Testing the largest local energy for a sextic potential on the line

(a) A particle on the line has H = −d²/dx² + V with V = x⁶/4 + x⁴ + x²/4 (ħ²/2m = 1). E₀ is its lowest energy among odd states. Writing ψ = xf(|x|) makes f a radial function in 3 dimensions, with ∇²f = f″ + 2f′/x and weight x². Below, x stands for |x|. Let φ > 0 stand for f and have −φ′/φ = W, where W = 2x³ + 3x. Prove or refute the claim E₀ ≤ sup Hφ/φ.
(b) As in (a), with V = x⁶/2 + x⁴ + x²/4 and W = 4x³ + 3x.
(c) As in (a), with V = 4x⁶ + x⁴ + x²/4 and W = 3x³ + 3x.

Bounds are rounded outwards (lower ones down, upper ones up). Gaps and percentages come from the rounded numbers as printed.

(a) The local energy is U = Hφ/φ = V + div W − W², where div W = W′ + 2W/x. Here
  div W = 10x² + 9 and W² = 4x⁶ + 12x⁴ + 9x²
  U = −15x⁶/4 − 11x⁴ + 5x²/4 + 9
  73/8 − U = 15x⁶/4 + 11x⁴ − 5x²/4 + 1/8 = (25/8)(x² − 1/5)² + 15x⁶/4 + 63x⁴/8 ≥ 0
so sup U ≤ 73/8 < 9.13. As φ = e^(−x⁴/2 − 3x²/2) decays, its energy is an average of U, and the claim is true.

The other half of Barta's inequality, E₀ ≥ inf U, holds for any other W too, and needs no decay. With W = ax, U = x⁶/4 + x⁴ + (1/4 − a²)x² + 3a, and inf U is largest near a = 1.64. For W = 3x/2,
  div W = 9/2 and W² = 9x²/4
  U = x⁶/4 + x⁴ − 2x² + 9/2
  U − 11/3 = x⁶/4 + x⁴ − 2x² + 5/6 = (x² − 4/5)²(x²/4 + 1/5) + (6/5)(x² − 23/30)² ≥ 0
so E₀ ≥ 11/3 > 3.66.

Upper bound. The state f = e^(−ax²/2) has ⟨xⁿ⁺²⟩/⟨xⁿ⟩ = (n + 3)/(2a), and kinetic energy 3a/2. So ⟨H⟩ = 3a/2 + 105/(32a³) + 15/(4a²) + 3/(8a), which has a minimum near a = 2.06, and a = 2 gives E₀ ≤ 3 + 105/256 + 15/16 + 3/16 = 1161/256 < 4.54.

So 3.66 ≤ E₀ ≤ 4.54, a gap of 20% of the height above the bottom of the well. Numerically (uncertified) E₀ ≈ 4.445. On the same scale the lower bound misses it by 18%, and the upper bounds 9.13 and 4.54 by 105% and 2.1%.

(b) Here
  div W = 20x² + 9 and W² = 16x⁶ + 24x⁴ + 9x²
  U = −31x⁶/2 − 23x⁴ + 45x²/4 + 9
  409/40 − U = 31x⁶/2 + 23x⁴ − 45x²/4 + 49/40 = (x² − 1/5)²(31x²/2 + 1149/40) + (19/40)(x² − 2/5)² ≥ 0
so sup U ≤ 409/40 = 10.225. As φ = e^(−x⁴ − 3x²/2) decays, its energy is an average of U, and the claim is true.

With W = bx³ + ax, U = (1/2 − b²)x⁶ + (1 − 2ab)x⁴ + (−a² + 5b + 1/4)x² + 3a, and inf U is largest near a = 1.56 and b = 0.504. For W = x³/2 + 25x/16,
  div W = 5x²/2 + 75/16 and W² = x⁶/4 + 25x⁴/16 + 625x²/256
  U = x⁶/4 − 9x⁴/16 + 79x²/256 + 75/16
  U − 187/40 = x⁶/4 − 9x⁴/16 + 79x²/256 + 1/80 = (1/4)x²(x² − 23/20)² + (1/80)(x² − 1)² + 19x²/6400 ≥ 0
so E₀ ≥ 187/40 = 4.675.

Upper bound. The state f = e^(−ax²/2) has ⟨xⁿ⁺²⟩/⟨xⁿ⟩ = (n + 3)/(2a), and kinetic energy 3a/2. So ⟨H⟩ = 3a/2 + 105/(16a³) + 15/(4a²) + 3/(8a), which has a minimum near a = 2.25, and a = 5/2 gives E₀ ≤ 15/4 + 21/50 + 3/5 + 3/20 = 123/25 = 4.92.

So 4.675 ≤ E₀ ≤ 4.920, a gap of 5.2% of the height above the bottom of the well. Numerically (uncertified) E₀ ≈ 4.7464. On the same scale the lower bound misses it by 1.5%, and the upper bounds 10.225 and 4.920 by 115% and 3.7%.

(c) Here
  div W = 15x² + 9 and W² = 9x⁶ + 18x⁴ + 9x²
  U = −5x⁶ − 17x⁴ + 25x²/4 + 9
  77/8 − U = 5x⁶ + 17x⁴ − 25x²/4 + 5/8 = (125/8)(x² − 1/5)² + 5x⁶ + 11x⁴/8 ≥ 0
so sup U ≤ 77/8 < 9.63. As φ = e^(−3x⁴/4 − 3x²/2) decays, its energy is an average of U, and the claim is true.

With W = kx³ + bx² + ax, U = (4 − k²)x⁶ − 2bkx⁵ + (−2ak − b² + 1)x⁴ − 2abx³ + (−a² + 5k + 1/4)x² + 4bx + 3a, and inf U is largest near a = 2.44, b = −0.880 and k = 1.89. For W = 19x³/10 − 9x²/10 + 49x/20,
  div W = 19x²/2 − 18x/5 + 147/20 and W² = 361x⁶/100 − 171x⁵/50 + 253x⁴/25 − 441x³/100 + 2401x²/400
  U = 39x⁶/100 + 171x⁵/50 − 228x⁴/25 + 441x³/100 + 1499x²/400 − 18x/5 + 147/20
  U − 329/50 = (x − 1)²[(x − 1/2)²(39x²/100 + 183x/40 + 1661/1600) + (147/64)(x − 33/70)²] + 3x⁵/200 + x⁴/400 ≥ 0
so E₀ ≥ 329/50 = 6.58.

Upper bound. The state f = e^(−ax²/2) has ⟨xⁿ⁺²⟩/⟨xⁿ⟩ = (n + 3)/(2a), and kinetic energy 3a/2. So ⟨H⟩ = 3a/2 + 105/(2a³) + 15/(4a²) + 3/(8a), which has a minimum near a = 3.34, and a = 3 gives E₀ ≤ 9/2 + 35/18 + 5/12 + 1/8 = 503/72 < 6.99.

So 6.58 ≤ E₀ ≤ 6.99, a gap of 6.2% of the height above the bottom of the well. Numerically (uncertified) E₀ ≈ 6.630. On the same scale the lower bound misses it by 0.75%, and the upper bounds 9.63 and 6.99 by 45% and 5.4%.